Relaxation of a shock in a biased exclusion process with up to 2 particles a site

A particle hops from a site with a to a neighbour with b at rate u(a)v(b) times 16/17 to the right and 1/17 to the left, where u(1…2) = 1, 2 and v(0…1) = 1, 2. Detailed balance makes minus the generator similar to a symmetric H = Σhᵢ on the infinite chain. Bound Δ, the infimum of its positive spectrum over finite changes to the empty chain, the full chain and the kink that is empty on the left and full on the right.

All bounds are rounded outwards (lower ones down, upper ones up). The percentage width comes from the printed bounds, as does the percentage after “more than”, which is rounded up.

By occupations, minus the generator has these nonzero blocks on one bond:
01 10: [[1,−1], [−16,16]]/17, eigenvalues 0, 1
02 11 20: [[2,−2,0], [−32,34,−2], [0,−32,32]]/17, eigenvalues 0, 26/17, 42/17
12 21: [[4,−4], [−64,64]]/17, eigenvalues 0, 4
The largest eigenvalue of any block is at most 4. The slowest blocks on two bonds are
001 010 100: [[1,−1,0], [−16,17,−1], [0,−16,16]]/17, eigenvalues 0, 13/17, 21/17
002 011 020 101 110 200: [[2,−2,0,0,0,0], [−32,35,−2,−1,0,0], [0,−32,34,0,−2,0], [0,−16,0,17,−1,0], [0,0,−32,−16,50,−2], [0,0,0,0,−32,32]]/17, characteristic polynomial x(17x − 26)(17x − 42)(289x³ − 1734x² + 3035x − 1542), eigenvalues 0, 0.907, 26/17, 1.77, 42/17, …
012 021 102 111 120 201 210: [[5,−4,−1,0,0,0,0], [−64,66,0,−2,0,0,0], [−16,0,18,−2,0,0,0], [0,−32,−32,68,−2,−2,0], [0,0,0,−32,36,0,−4], [0,0,0,−32,0,33,−1], [0,0,0,0,−64,−16,80]]/17, eigenvalues 0, 1.03, 1.63, 1.95, 3.72, …
022 112 121 202 211 220: [[2,−2,0,0,0,0], [−32,38,−4,−2,0,0], [0,−64,68,0,−4,0], [0,−32,0,34,−2,0], [0,0,−64,−32,98,−2], [0,0,0,0,−32,32]]/17, eigenvalues 0, 1.46, 1.84, 2.38, 4.03, …

Upper bounds. A lone particle or hole has the band w(1 − (8/17)cos k), with w = 1 or 4, so Δ ≤ 9/17. A kink's sector has exactly one zero mode, so by min–max the second level of any truncation is at least Δ. The configurations …00122…, …001022…, …002122…, …0010022…, …0011122…, …0022122… give [[5,−1,−4,0,0,0], [−16,19,0,−1,−2,0], [−64,0,70,0,−2,−4], [0,−16,0,19,0,0], [0,−32,−32,0,73,0], [0,0,−64,0,0,70]]/17, whose lowest level is about 0.00318 and whose second is at most 0.886. A droplet, a few particles in the empty chain or holes in the full one, has no zero mode, so its first level counts. It is taken up to translation, at k = 0. Keeping more and more configurations:
sector of | configurations kept | Δ ≤ | seconds, including any abandoned larger truncations
…0022… | 5, 19, 147 | 1.22, 0.722, 0.574 | 0.9
…00122… | 6, 22, 164 | 0.886, 0.661, 0.566 | 0.7
…00200… | 3, 5, 9, 15, 31 | 1.34, 1.22, 1.12, 1.08, 1.07 | 0.05
…002100… | 8, 19, 53, 134, 526 | 1.65, 1.63, 1.63, 1.63, 1.61 | 1
…22022… | 3, 5, 9, 15, 31 | 1.76, 1.76, 1.76, 1.76, 1.76 | 0.05
…220122… | 8, 19, 53, 134, 526 | 1.86, 1.86, 1.86, 1.86, 1.86 | 1

Lower bounds. Let εₘ be the least nonzero level of m consecutive terms with open ends. Terms more than 1 apart commute, so their products are ≥ 0, and ‖h‖ ≤ 4. Squaring the block and adding its translates, as Knabe did, then gives Δ ≥ (mεₘ − 4)/(m − 1), which no length below makes positive. Gosset and Mozgunov's weights j(m + 1 − j) on the terms give (28/27)(ε₆ − 3/7) at m = 6. More flexibly, a semidefinite program makes Σᵢⱼhᵢhⱼ/(m − |i − j|) − γΣhᵢ/m + Y⊗1 − 1⊗Y ≥ 0 on the block, where Y acts on the excited states of m − 1 terms, within each class of strings that they connect. Over all translates Y cancels and only distant products are missing, so H² ≥ γH and Δ ≥ γ.
m | largest matrix | εₘ ≥ | particles in it | Gosset–Mozgunov | unknowns in Y | γ | seconds
2 | 7 | 13/17 | 1 | none | 5 | 0.529411 | 0.03
3 | 19 | 0.6672 | 1 | none | – | not run | <0.01
4 | 51 | 0.6192 | 1 | none | – | not run | 0.01
5 | 141 | 0.5924 | 1 | 0.0229 | – | not run | 0.05
6 | 393 | 0.5760 | 1 | 0.152 | – | not run | 0.3

At m = 2, setting Y = 0 costs under 0.1% of γ.

So 0.529411 ≤ Δ ≤ 9/17, a width of under 0.001% of the upper bound. No kink or droplet has a positive level more than 0.00015% below the lower of the lone particle's and hole's bands.